Quantum Max Cut on a graph with 8 vertices and 16 edges, with weights

On 8 qubits, hᵢⱼ = (1 − SWAPᵢⱼ)/2 projects on a singlet. Bound the top eigenvalue λ of Σ w hᵢⱼ over the 16 edges:
w = 2 on 3–4, 3–6, 3–7, 4–5, 4–6, 5–6, 5–8, 6–7, 6–8, 7–8
w = 1 on 1–2, 2–3, 2–4, 2–5, 2–7, 2–8

Bounds are rounded outwards (lower ones down, upper ones up). Percentages come from the printed bounds, and the share of λ that the matching achieves is rounded down.

Any state's score bounds λ from below. A maximum cut, {1,4,7,8} | {2,3,5,6}, misses 2–3, 2–5, 3–6, 5–6, 7–8, and scores 18/2 as a product state. Singlets on the matching 1–2, 3–6, 4–5, 7–8 leave 1/4 on the other edges, and score 7 + 19/4 = 11.75.

From above, a star of d edges has Σh ≤ (d+1)/2, so the positive parts of 2⟨h⟩ − 1 form a fractional matching. Its dual, yᵢ + yⱼ ≥ w with y = 1 on {2…8} (0 elsewhere), gives λ ≤ (26 + 7)/2 = 16.5.

Squares of Hermitian operators are nonnegative, and expand by h² = h and {hᵢⱼ, hᵢₖ} = (hᵢⱼ + hᵢₖ − hⱼₖ)/2. Images are under the 10 symmetries generated by (4 7)(5 8) and (3 4)(5 7).
  (6 − 4h₁₂ − (h₂₃ + h₂₄ + h₂₅ + h₂₇ + h₂₈))² ≤ 36 − 22h₁₂ − 7(h₂₃ + h₂₄ + h₂₅ + h₂₇ + h₂₈) − 0.5(h₃₄ + h₃₇ + h₄₅ + h₅₈ + h₇₈) (non-edges dropped), weight 11
  (7 − 2h₂₃ − 4(h₃₄ + h₃₇) − 3h₃₆)² = 49 − 13h₂₃ − 22(h₃₄ + h₃₇) − 18h₃₆ − 4(h₂₄ + h₂₇) − 3h₂₆ − 6(h₄₆ + h₆₇) − 8h₄₇, weight 9, 5 images
  (3 − 2(h₃₄ + h₃₆ + h₄₆))² = 9 − 6(h₃₄ + h₃₆ + h₄₆), weight 22, 5 images
The weighted sum is ≥ 0, with constant 11×36 + 5×9×49 + 5×22×9 = 3591. Dropping non-edges, each coefficient of −h should reach 267w:
  1–2: 11×22 = 242, short by 25
  2–3, 2–4, 2–5, 2–7, 2–8: 11×7 + 9×13 + 2×9×4 = 266, short by 1 each
  3–4, 3–7, 4–5, 5–8, 7–8: 11×0.5 + 2×9×22 + 22×6 = 533.5, short by 0.5 each
  3–6, 4–6, 5–6, 6–7, 6–8: 9×18 + 2×9×6 + 2×22×6 = 534
Since h ≤ 1, λ ≤ (3591 + 32.5)/267 < 13.5712.

Diagonalization certifies 12.55894 ≤ λ ≤ 12.55895. Measured from the lower end, the stars are 31% off and these squares 8.1%. At level k of a hierarchy, a semidefinite program finds the best sum of squares of degree-k polynomials in Paulis or swaps:
  Pauli level 1 (8 moments): λ ≤ 15.6497, 25% off
  swap level 1 (38 moments): λ ≤ 12.6733, 0.91% off
  Pauli level 2 (38 moments): λ ≤ 12.6160, 0.45% off
  swap level 1 plus products of two edges (85 moments, 0.2 s): λ ≤ 12.55895, <0.001% off

Uncertified ⟨h⟩ at swap level 1 (in brackets, one of several top eigenstates, symmetrized), for one edge of each symmetry class: 0.83 (0.97) on 1–2, 0.33 (0.28) on 2–3, 0.61 (0.62) on 3–4, 0.41 (0.39) on 3–6. The relaxation puts 7.638 on the 21 pairs within {2…8}, where a total spin ≥ 1/2 allows (7 − 1)(7 + 3)/8 = 7.5. That constraint alone gives 12.6493, closing 21% of the gap.

Total spin 4 scores 0. For each lower total spin S, the top eigenvalue, and its bound from swap level 1 with ⟨hS²⟩ = S(S+1)⟨h⟩ imposed:
  S = 3, irrep [7,1], dimension 8 − 1 = 7: x/2 ≈ 6.171, where x³ − 20x² + 101x − 80 = 0; bound 6.171
  S = 2, irrep [6,2], dimension 28 − 8 = 20: x/2 ≈ 9.487, where x³ − 38x² + 437x − 1442 = 0; bound 9.567
  S = 1, irrep [5,3], dimension 56 − 28 = 28: 11.643; bound 11.821
  S = 0, irrep [4,4], dimension 70 − 56 = 14: x/2 ≈ 12.559, where x⁴ − 72x³ + 1890x² − 21384x + 87649 = 0; bound 12.650
Only S = 0 has a bound reaching λ.

By the printed squares alone, the matching achieves 11.75/13.5712 ≥ 86.5% of λ.